Sharing out the kinetic energy in H₆⁵⁺ as a piece of the simple cubic lattice

Nuclei 1–6, each of charge 1, are fixed at (0,0,1), (0,1,1), (0,2,0), (0,2,1), (1,2,1) and (2,2,1), in units of 0.6. An electron in ℝ³, at distances r₁, …, r₆ from them, has H = −½Δ − 1/r₁ − … − 1/r₆ in atomic units. How well do fragments of fewer than 6 nuclei bound its ground energy E from below?

Bounds are rounded outwards (lower ones down, upper ones up). Gaps, and the percentages of them closed, come from the printed bounds.

The point group Cs makes the sites within {1,6} and {2,5} equivalent. The distances are
site | to 1 | to 2 | to 3 | to 4 | to 5 | to 6
1 | 0 | 0.6 | 1.34 | 1.2 | 1.34 | 1.70
2 | 0.6 | 0 | 0.849 | 0.6 | 0.849 | 1.34
3 | 1.34 | 0.849 | 0 | 0.6 | 0.849 | 1.34
4 | 1.2 | 0.6 | 0.6 | 0 | 0.6 | 1.2

If H is an average of Hamiltonians with charges on fewer sites, E is at least the average of their ground energies, since H's ground state is a trial state for each of these fragments. If each fragment's weight is shared among its images under Cs, it's enough to match the total charges 2 on {1,6}, 2 on {2,5}, 1 on {3} and 1 on {4}. Single atoms do best with charge 6 each and the weights 1/3, 1/3, 1/6 and 1/6, which gives E ≥ −18. For more sites, a search with linear programs picks weights, and charges in steps of 0.5. Beyond pairs it skips some sets of sites, favouring the most spread out. Pairs are certified in spheroidal coordinates, larger fragments by Birman–Schwinger.

With nearest-neighbour pairs:
−½Δ − 3/r₁ − 3/r₂ (sites 0.6 apart) ≥ −10.403, weight 2/3
−½Δ − 3/r₃ − 3/r₄ (sites 0.6 apart) ≥ −10.403, weight 1/3
The charges add up: (2/3)(3) = 2 on {1,6}; (2/3)(3) = 2 on {2,5}; (1/3)(3) = 1 on {3}; (1/3)(3) = 1 on {4}. So E ≥ −(2/3)(10.403) − (1/3)(10.403) ≥ −10.403.

With all pairs:
−½Δ − 3/r₁ − 3/r₄ (sites 1.2 apart) ≥ −7.520, weight 1/3
−½Δ − 3/r₁ − 3/r₅ (sites 1.34 apart) ≥ −7.145, weight 1/3
−½Δ − 3/r₂ − 3/r₃ (sites 0.849 apart) ≥ −8.868, weight 1/3
The charges add up: (1/3)(3) + (1/3)(3) = 2 on {1,6}; (1/3)(3) + (1/3)(3) = 2 on {2,5}; (1/3)(3) = 1 on {3}; (1/3)(3) = 1 on {4}. So E ≥ −(1/3)(7.520) − (1/3)(7.145) − (1/3)(8.868) ≥ −7.845.

With triples:
−½Δ − 2.5/r₁ − 2.5/r₄ − 2.5/r₆ (sites 1.2, 1.70, 1.2 apart) ≥ −7.790, weight 2/5
−½Δ − 1.5/r₂ − 1.5/r₃ − 1.5/r₅ (sites 0.849, 0.849, 0.849 apart) ≥ −5.032, weight 2/5
−½Δ − 2/r₂ − 2/r₃ − 2/r₅ ≥ −7.594, weight 1/5
The charges add up: (2/5)(5) = 2 on {1,6}; (2/5)(3) + (1/5)(4) = 2 on {2,5}; (2/5)(1.5) + (1/5)(2) = 1 on {3}; (2/5)(2.5) = 1 on {4}. So E ≥ −(2/5)(7.790) − (2/5)(5.032) − (1/5)(7.594) ≥ −6.648.

With quadruples:
−½Δ − 1/r₁ − 1.5/r₂ − 1.5/r₃ − 2/r₅ (sites 0.6, 1.34, 1.34, 0.849, 0.849, 0.849 apart) ≥ −6.906, weight 4/15
−½Δ − 1.5/r₁ − 1/r₂ − 1.5/r₄ − 1.5/r₅ (sites 0.6, 1.2, 1.34, 0.6, 0.849, 0.6 apart) ≥ −6.317, weight 2/15
−½Δ − 2/r₁ − 1/r₃ − 1/r₄ − 1.5/r₅ (sites 1.34, 1.2, 1.34, 0.6, 0.849, 0.6 apart) ≥ −5.639, weight 14/45
−½Δ − 2/r₁ − 1/r₃ − 1.5/r₄ − 1.5/r₅ ≥ −6.557, weight 8/45
−½Δ − 2.5/r₁ − 1/r₃ − 2/r₄ − 2.5/r₆ (sites 1.34, 1.2, 1.70, 0.6, 1.34, 1.2 apart) ≥ −8.140, weight 1/9
The charges add up: (4/15)(1) + (2/15)(1.5) + (14/45)(2) + (8/45)(2) + (1/9)(5) = 2 on {1,6}; (4/15)(3.5) + (2/15)(2.5) + (14/45)(1.5) + (8/45)(1.5) = 2 on {2,5}; (4/15)(1.5) + (14/45)(1) + (8/45)(1) + (1/9)(1) = 1 on {3}; (2/15)(1.5) + (14/45)(1) + (8/45)(1.5) + (1/9)(2) = 1 on {4}. So E ≥ −(4/15)(6.906) − (2/15)(6.317) − (14/45)(5.639) − (8/45)(6.557) − (1/9)(8.140) ≥ −6.509.

All 6 nuclei together, with 10 Sturmian shells each, give −6.3338 ≤ E ≤ −6.3291 in 1.8 s. Gaps are measured from −6.3291.
fragments | site sets tried | lower | gap/(−E) | previous gap closed | added time
atoms | 4 | −18 | 184% | – | –
nearest-neighbour pairs | 3 | −10.403 | 64% | 65% | 90 ms
all pairs | 9 | −7.845 | 24% | 63% | 0.4 s
triples | 9 | −6.648 | 5.0% | 79% | 10 s
quadruples | 7 | −6.509 | 2.8% | 44% | 26 s

By weight, the chosen pairs are 1.13 apart, against 1.00 over all 15 pairs. Searching again without one pair and its equivalents takes −7.845 to −8.178 for {1,4}, −7.845 for {1,5} and −7.845 for {2,3}. The pair bound lets each fragment choose its own state, with these uncertified moments:
state | ⟨−½Δ⟩ | ⟨1/r⟩ at 1,6 | ⟨1/r⟩ at 2,5 | ⟨1/r⟩ at 3 | ⟨1/r⟩ at 4
{1,4}, charges 3, 3 | 4.01 | 1.92 | – | – | 1.92
{1,5}, charges 3, 3 | 3.94 | 1.85 | 1.85 | – | –
{2,3}, charges 3, 3 | 4.65 | – | 2.25 | 2.25 | –
all 6 | 2.3 | 1.01 | 1.66 | 1.45 | 1.81
On average they pay 4.20 of kinetic energy for 12.0 of attraction, where the real state pays 2.3 for 8.6.

The nuclei repel by at least 17.10, so the −10.403 from nearest-neighbour pairs, unlike the atoms' bound, puts this geometry above −0.5, the energy of hydrogen and 5 distant bare nuclei.